Proving Temple's hypothesis for ¹Σ⁺ and ³Σ⁺ in LiH₆⁷⁺ (line, R = 1.5 bohr)

Two electrons move in the continuum around fixed nuclei: H(1), Li, H(2), H(3), H(4), H(5) and H(6) lie on a line in that order, with spacing R, where R = 1.5. In atomic units Ĥ = h₁ + h₂ + 1/r₁₂, with h = −∇²/2 − 1/r_H(1) − 3/r_Li − 1/r_H(2) − 1/r_H(3) − 1/r_H(4) − 1/r_H(5) − 1/r_H(6). Energies omit the nuclear repulsion, 4·1/1.5 + 2·3/1.5 + 4·1/3 + 3/3 + 3·1/4.5 + 3/4.5 + 2·1/6 + 3/6 + 1/7.5 + 3/7.5 + 1/9 ≈ 11.811. The point group is C∞v, of whose rotations about the z axis only multiples of 45° are used to sort the states. In each of the sectors ¹Σ⁺ (totally symmetric) and ³Σ⁺, the levels are E₀ ≤ E₁ ≤ …, with each multiplet counted once. How much repulsion must a bound on E₁ keep for Temple's inequality to bound E₀?

Bounds are rounded outwards (lower ones and ρ down, upper ones up). Gaps and widths come from the printed numbers, and the gaps are rounded up.

For a normalized ψ of K symmetrized correlated Gaussians, λ = ⟨Ĥ⟩ is an upper bound and r = (Ĥ − λ)ψ is the residual. If λ < ρ ≤ E₁, then (Ĥ − E₀)(Ĥ − ρ) ≥ 0, which gives Temple's E₀ ≥ λ − ‖r‖²/(ρ − λ). Even with half its kinetic energy, h is certified to stay above −15.1. So with T the electrons' kinetic energy and any s > 0, Ĥ + c ≥ (T + s)/2 for c = 30.2 + s/2. Dividing the product by Ĥ + c discounts the residual's short wavelengths, and gives the weighted bound E₀ ≥ λ − μ(ρ + c)/(ρ − λ) for a certified μ ≥ 2⟨r|(T + s)⁻¹|r⟩. Both norms are rounded up far enough to cover the rounding of λ.

The states of h below −2.23 are counted by the eigenvalues above 1 of its Birman–Schwinger kernel. Expanding that in 1995 Sturmians, with a bound on the rest, shows that eigenvalue number 12 is at most 0.975, so there are only 11: 7×σ + 2×π. Gaussian orbitals |i⟩ approximate those, and 2×π + 7×σ more, marked °, allow for correlation. Bounds on their residuals prove h ≥ Σ eᵢ|i⟩⟨i| − 2.23(1 − P), where P projects on all 22. These are the main ones used below, with their radius about the centre of charge, their mean inverse distance from each kind of centre (which shows where they sit) and their e:

orbital | √⟨r²⟩ | ⟨1/r_H(1)⟩ | ⟨1/r_Li⟩ | ⟨1/r_H(2)⟩ | ⟨1/r_H(3)⟩ | ⟨1/r_H(4)⟩ | ⟨1/r_H(5)⟩ | ⟨1/r_H(6)⟩ | e
1σ | 2.39 | 0.66 | 2.99 | 0.68 | 0.34 | 0.22 | 0.17 | 0.13 | −6.696
2σ | 1.52 | 0.38 | 0.69 | 1.29 | 0.75 | 0.38 | 0.24 | 0.17 | −3.902
3σ | 2.40 | 0.43 | 0.45 | 0.52 | 0.81 | 0.82 | 0.44 | 0.25 | −3.390
4σ | 3.37 | 0.98 | 0.75 | 0.44 | 0.34 | 0.41 | 0.30 | 0.18 | −3.192
5σ | 3.1 | 0.25 | 0.40 | 0.44 | 0.65 | 0.59 | 0.82 | 0.45 | −2.911
7σ | 3.3 | 0.44 | 0.43 | 0.58 | 0.40 | 0.41 | 0.32 | 0.33 | −2.314
9σ° | 3.5 | 0.43 | 0.76 | 0.49 | 0.40 | 0.40 | 0.86 | 0.39 | −1.724

Without repulsion a configuration has its bare energy, the sum of its e. A state with an electron outside P is only known to lie above −6.696 − 2.23 = −8.926, a ceiling on every bound from these orbitals. Bazley's projection restores part of the repulsion: by Cauchy–Schwarz, 1/r₁₂ is at least the operator that is (Q r₁₂ Q)⁻¹ on a set Q of configurations and 0 elsewhere, so that replacement lowers every level. A bound is set either by an eigenvalue of the matrix inside Q or by something left outside. Q starts from the lowest two configurations. Each later step adds the lowest one outside if that holds the bound down, and otherwise the one that gains most at that step. The first few give a certificate: with their bare energies D on a diagonal and a rounded matrix M ≥ Q r₁₂ Q, completing squares in D + M⁻¹ − x leaves as many negative ones as there are eigenvalues below x. That is done with the exact M⁻¹ and shown rounded, without terms under 0.0005, and rounding M and x can leave it a little below the table's row for the same configurations. The conclusions use each table's last row, and not these short certificates. Each table also shows how far below λ the two bounds on E₀ fall with that ρ, rounded up.

¹Σ⁺ has 14·15/2 (σ⊗σ) + 4·5/2 (π⊗π) = 115 configurations. With K = 256 (84 s), λ = −11.6771428, ‖r‖² = 0.308, s = 10, c = 35.2 and μ = 1.30×10⁻⁶.

added to Q | its bare energy | ρ set by | ρ | ρ − λ | Temple gap | weighted gap
nothing |  | 1σ 2σ | −10.598 | 1.0791428 | 0.286 | 0.0000297
(1σ)² | −6.696 − 6.696 = −13.392 | 1σ 2σ | −10.598 | 1.0791428 | 0.286 | 0.0000297
1σ 2σ | −6.696 − 3.902 = −10.598 | 1σ 3σ | −10.086 | 1.5911428 | 0.194 | 0.0000206
1σ 3σ | −6.696 − 3.390 = −10.086 | Q's matrix | −10.069 | 1.6081428 | 0.192 | 0.0000204
(2σ)² | −3.902 − 3.902 = −7.804 | Q's matrix | −10.066 | 1.6111428 | 0.192 | 0.0000203
1σ 5σ | −6.696 − 2.911 = −9.607 | Q's matrix | −10.064 | 1.6131428 | 0.191 | 0.0000203
1σ 7σ | −6.696 − 2.314 = −9.010 | Q's matrix | −10.061 | 1.6161428 | 0.191 | 0.0000203
all 115 |  | Q's matrix | −10.041 | 1.6361428 | 0.189 | 0.0000200

Dropping the repulsion already gives ρ > λ. For the first three, with x = −10.07:

rows of M | rows of M⁻¹, to four decimals | diagonal of D + M⁻¹ − x
0.733  −0.111  0.014 | 1.3768  0.0842  0.0117 | −1.9452
−0.111  1.911  −0.687 | 0.0842  0.5708  0.1186 | 0.0428
0.014  −0.687  3.297 | 0.0117  0.1186  0.3280 | 0.3120

The quadratic form is about −1.945(v₁ − 0.043v₂ − 0.006v₃)² + 0.312(v₃ + 0.382v₂)² + 0.0010v₂². Outside Q nothing is below 1σ 4σ at −9.888, so E₁ ≥ −10.07, against the table's −10.069.

³Σ⁺ has 14·13/2 (σ⊗σ) + 4·3/2 (π⊗π) = 97 configurations. With K = 256 (65 s), λ = −10.06073, ‖r‖² = 0.528, s = 10, c = 35.2 and μ = 2.81×10⁻⁵.

added to Q | its bare energy | ρ set by | ρ | ρ − λ | Temple gap | weighted gap
nothing |  | 1σ 3σ | −10.086 | −0.02527 | no bound | no bound
1σ 2σ | −6.696 − 3.902 = −10.598 | 1σ 3σ | −10.086 | −0.02527 | no bound | no bound
1σ 3σ | −6.696 − 3.390 = −10.086 | 1σ 4σ | −9.888 | 0.17273 | 3.06 | 0.00412
1σ 4σ | −6.696 − 3.192 = −9.888 | Q's matrix | −9.752 | 0.30873 | 1.72 | 0.00232
1σ 5σ | −6.696 − 2.911 = −9.607 | Q's matrix | −9.742 | 0.31873 | 1.66 | 0.00225
1σ 7σ | −6.696 − 2.314 = −9.010 | Q's matrix | −9.740 | 0.32073 | 1.65 | 0.00224
1σ 9σ° | −6.696 − 1.724 = −8.420 | Q's matrix | −9.737 | 0.32373 | 1.64 | 0.00222
all 97 |  | Q's matrix | −9.724 | 0.33673 | 1.57 | 0.00213

In this order it takes two configurations to lift ρ above λ. For the first three, with x = −9.752:

rows of M | rows of M⁻¹, to four decimals | diagonal of D + M⁻¹ − x
1.981  −0.638  0.118 | 0.5386  0.1083  0.0180 | −0.3074
−0.638  3.337  −0.983 | 0.1083  0.3629  0.1444 | 0.0289
0.118  −0.983  2.382 | 0.0180  0.1444  0.4785 | 0.3425

The quadratic form is about 0.343(v₃ + 0.053v₁ + 0.422v₂)² − 0.308(v₁ − 0.327v₂)² + 0.0009v₂². Outside Q nothing is below 1σ 5σ at −9.607, so E₁ ≥ −9.752.

Below, E₀ is enclosed by λ and the smallest gap. Separate Ritz calculations bound E₁ from above. The width of E₀'s enclosure is given relative to the ionization energy (the ion's ground energy, from a separate trial function, less this level's upper bound: −6.694 + 11.677 = 4.983 for ¹Σ⁺, −6.694 + 10.060 = 3.366 for ³Σ⁺).

sector | leading configurations of E₀ → E₁ (uncertified) | E₀ | width | E₁ | E₁ − E₀
¹Σ⁺ | (1σ)² (96%) → 1σ 2σ (76%) | [−11.6771628, −11.6771428] | 0.00040% | [−10.041, −10.022] | [1.636, 1.656]
³Σ⁺ | 1σ 2σ (86%) → 1σ 3σ (65%) | [−10.06286, −10.06073] | 0.063% | [−9.724, −9.713] | [0.336, 0.350]

The second Ritz value of ψ's Gaussians, −10.002 in ¹Σ⁺, is above E₁ and would be a false ρ. The lowest triplet is ³Σ⁺, as the same methods give ³Π ≥ −9.079 and at least −8.926 in every other sector.